Checking a proposed bound for a cluster–Ising model on a star with three arms

Each site has a spin ½ with Pauli matrices X, Y, Z, and a string is a product of these. A bound on the lowest eigenvalue E₀ is claimed by adding the numbered lines. Is the proof sound, and is the claim true?
  (a) H = −3X₁Z₂Z₃Z₄ − 3Z₁X₂ − 3Z₁X₃ − 3Z₁X₄ − Y₁Y₂ − Y₁Y₃ − Y₁Y₄
    (1) −3Z₁X₂ − Y₁Y₃ ≥ −√10, as these anticommute
    (2) −Y₁Y₂ − 3Z₁X₄ ≥ −√10, as these anticommute
    (3) −Z₁X₃ − Y₁Y₄ ≥ −√2, as these anticommute
    (4) −3X₁Z₂Z₃Z₄ ≥ −3
    Claim: E₀ ≥ −3 − √2 − 2√10
  (b) H = −4X₁Z₂Z₃Z₄ − 4Z₁X₂ − 4Z₁X₃ − 4Z₁X₄ + X₁X₂ + X₁X₃ + X₁X₄
    (1) X₁X₂ − 4Z₁X₂ − 4X₁Z₂Z₃Z₄ ≥ −√33, as these anticommute
    (2) X₁X₃ − 4Z₁X₃ ≥ −√17, as these anticommute
    (3) X₁X₄ − 4Z₁X₄ ≥ −√17, as these anticommute
    Claim: E₀ ≥ −2√17 − √33
  (c) H = −2X₁Z₂Z₃Z₄ − 2Z₁X₂ − 2Z₁X₃ − 2Z₁X₄ + Z₁Z₂ + Z₁Z₃ + Z₁Z₄
    (1) −2Z₁X₂ + Z₁Z₂ − 2X₁Z₂Z₃Z₄ ≥ −3, as these anticommute
    (2) −2Z₁X₃ + Z₁Z₃ ≥ −√5, as these anticommute
    (3) −2Z₁X₄ + Z₁Z₄ ≥ −√5, as these anticommute
    Claim: E₀ ≥ −3 − 2√5
  (d) H = −X₁Z₂Z₃Z₄ − 4Z₁X₂ − 4Z₁X₃ − 4Z₁X₄ − X₁X₂ − X₁X₃ − X₁X₄
    (1) −X₁X₂ − 4Z₁X₂ ≥ −√17, as these anticommute
    (2) −X₁X₃ − 4Z₁X₃ ≥ −√17, as these anticommute
    (3) −X₁X₄ − 4Z₁X₄ ≥ −√17, as these anticommute
    (4) −X₁Z₂Z₃Z₄ ≥ −1
    Claim: E₀ ≥ −1 − 3√17

Proved bounds are rounded outwards (lower ones down, upper ones up). Percentages come from the rounded numbers as printed.

(a) Line by line:
(1) (−3Z₁X₂ − Y₁Y₃)² = 10, so the minimum is −√10.
(2) (−Y₁Y₂ − 3Z₁X₄)² = 10, so the minimum is −√10.
(3) (−Z₁X₃ − Y₁Y₄)² = 2, so the minimum is −√2.
(4) (−3X₁Z₂Z₃Z₄)² = 9, so the minimum is −3.
The left sides add up to H − (−2Z₁X₃), not to H. With the missing term bounded by its size, the argument proves only E₀ ≥ −√10 − √10 − √2 − 3 − 2 = −5 − √2 − 2√10 ≥ −12.7388, against the claimed −3 − √2 − 2√10 ≈ −10.7388.

For an upper bound, take the state with Z₁X₂ = Z₁X₃ = Z₁X₄ = X₁Z₂Z₃Z₄ = 1. Only products of the fixed strings have nonzero means, so ⟨Y₁Y₂⟩ = ⟨Y₁Y₃⟩ = ⟨Y₁Y₄⟩ = 0. This gives ⟨H⟩ = −3 − 3 − 3 − 3 = −12. That is below the claimed bound, so the claim is false.

Hence −12.7388 ≤ E₀ ≤ −12, a gap of 6.2% of the trial energy's depth below the spectrum's mean (at 0). Numerically (uncertified) E₀ ≈ −12.2111, so the lower bound has 71% of the slack.

(b) Line by line:
(1) Z₁X₂ and X₁Z₂Z₃Z₄ commute, and leave the cross term 2(−4Z₁X₂)(−4X₁Z₂Z₃Z₄) = 32Y₁Y₂Z₃Z₄. The square is 33 + 32Y₁Y₂Z₃Z₄, so the minimum is −√65, not −√33.
(2) (X₁X₃ − 4Z₁X₃)² = 17, so the minimum is −√17.
(3) (X₁X₄ − 4Z₁X₄)² = 17, so the minimum is −√17.
The left sides add up to H. With line (1) corrected, the argument proves only E₀ ≥ −√65 − √17 − √17 = −2√17 − √65 ≥ −16.3085, against the claimed −2√17 − √33 ≈ −13.9908.

For an upper bound, start from the state with Z₁X₂ = Z₁X₃ = Z₁X₄ = X₁Z₂Z₃Z₄ = 1. With c = cos θ and s = sin θ, U = exp(iθG/2) has U†PU = cP + i·sPG if P anticommutes with G. Apply U for
  G = Y₁, c₁ = 40/41, s₁ = 9/41
Only products of the fixed strings have nonzero means in the starting state, so ⟨X₁Z₂Z₃Z₄⟩ = ⟨Z₁X₂⟩ = ⟨Z₁X₃⟩ = ⟨Z₁X₄⟩ = c₁ = 40/41, ⟨X₁X₂⟩ = ⟨X₁X₃⟩ = ⟨X₁X₄⟩ = −s₁ = −9/41. This gives ⟨H⟩ = −4·(40/41) − 4·(40/41) − 4·(40/41) − 4·(40/41) − 9/41 − 9/41 − 9/41 = −667/41 ≤ −16.2682. That is below the claimed bound, so the claim is false.

Hence −16.3085 ≤ E₀ ≤ −16.2682, a gap of 0.25% of the trial energy's depth below the spectrum's mean (at 0). Numerically E₀ ≈ −16.2788, so the lower bound has 74% of the slack.

(c) Line by line:
(1) Z₁X₂ and X₁Z₂Z₃Z₄ commute, and leave the cross term 2(−2Z₁X₂)(−2X₁Z₂Z₃Z₄) = 8Y₁Y₂Z₃Z₄. The square is 9 + 8Y₁Y₂Z₃Z₄, so the minimum is −√17, not −3.
(2) (−2Z₁X₃ + Z₁Z₃)² = 5, so the minimum is −√5.
(3) (−2Z₁X₄ + Z₁Z₄)² = 5, so the minimum is −√5.
The left sides add up to H. With line (1) corrected, the argument proves only E₀ ≥ −√17 − √5 − √5 = −2√5 − √17 ≥ −8.5953, against the claimed −3 − 2√5 ≈ −7.4721.

For an upper bound, start from the state with Z₁X₂ = Z₁X₃ = Z₁X₄ = X₁Z₂Z₃Z₄ = 1. Apply U in turn for
  G = Y₃, c₁ = 24/25, s₁ = −7/25
  G = Y₄, c₂ = 24/25, s₂ = −7/25
  G = Y₂, c₃ = 24/25, s₃ = −7/25
Then ⟨X₁Z₂Z₃Z₄⟩ = c₁c₂c₃ = 13824/15625, ⟨Z₁X₂⟩ = c₃ = 24/25, ⟨Z₁X₃⟩ = c₁ = 24/25, ⟨Z₁X₄⟩ = c₂ = 24/25, ⟨Z₁Z₂⟩ = s₃ = −7/25, ⟨Z₁Z₃⟩ = s₁ = −7/25, ⟨Z₁Z₄⟩ = s₂ = −7/25. This gives ⟨H⟩ = −2·(13824/15625) − 2·(24/25) − 2·(24/25) − 2·(24/25) − 7/25 − 7/25 − 7/25 ≤ −8.3694. That is below the claimed bound, so the claim is false.

Hence −8.5953 ≤ E₀ ≤ −8.3694, a gap of 2.7% of the trial energy's depth below the spectrum's mean (at 0). Numerically E₀ ≈ −8.3801, so the lower bound has 95% of the slack.

(d) Line by line:
(1) (−X₁X₂ − 4Z₁X₂)² = 17, so the minimum is −√17.
(2) (−X₁X₃ − 4Z₁X₃)² = 17, so the minimum is −√17.
(3) (−X₁X₄ − 4Z₁X₄)² = 17, so the minimum is −√17.
(4) (−X₁Z₂Z₃Z₄)² = 1, so the minimum is −1.
The left sides add up to H. So the proof is sound, and E₀ ≥ −1 − 3√17 ≥ −13.3694.

For an upper bound, start from the state with Z₁X₂ = Z₁X₃ = Z₁X₄ = X₁Z₂Z₃Z₄ = 1. Apply U for
  G = Y₁, c₁ = 40/41, s₁ = −9/41
Then ⟨X₁Z₂Z₃Z₄⟩ = ⟨Z₁X₂⟩ = ⟨Z₁X₃⟩ = ⟨Z₁X₄⟩ = c₁ = 40/41, ⟨X₁X₂⟩ = ⟨X₁X₃⟩ = ⟨X₁X₄⟩ = −s₁ = 9/41. This gives ⟨H⟩ = −40/41 − 4·(40/41) − 4·(40/41) − 4·(40/41) − 9/41 − 9/41 − 9/41 = −547/41 ≤ −13.3414.

Hence −13.3694 ≤ E₀ ≤ −13.3414, a gap of 0.21% of the trial energy's depth below the spectrum's mean (at 0). Numerically E₀ ≈ −13.3417, so the lower bound has 99% of the slack.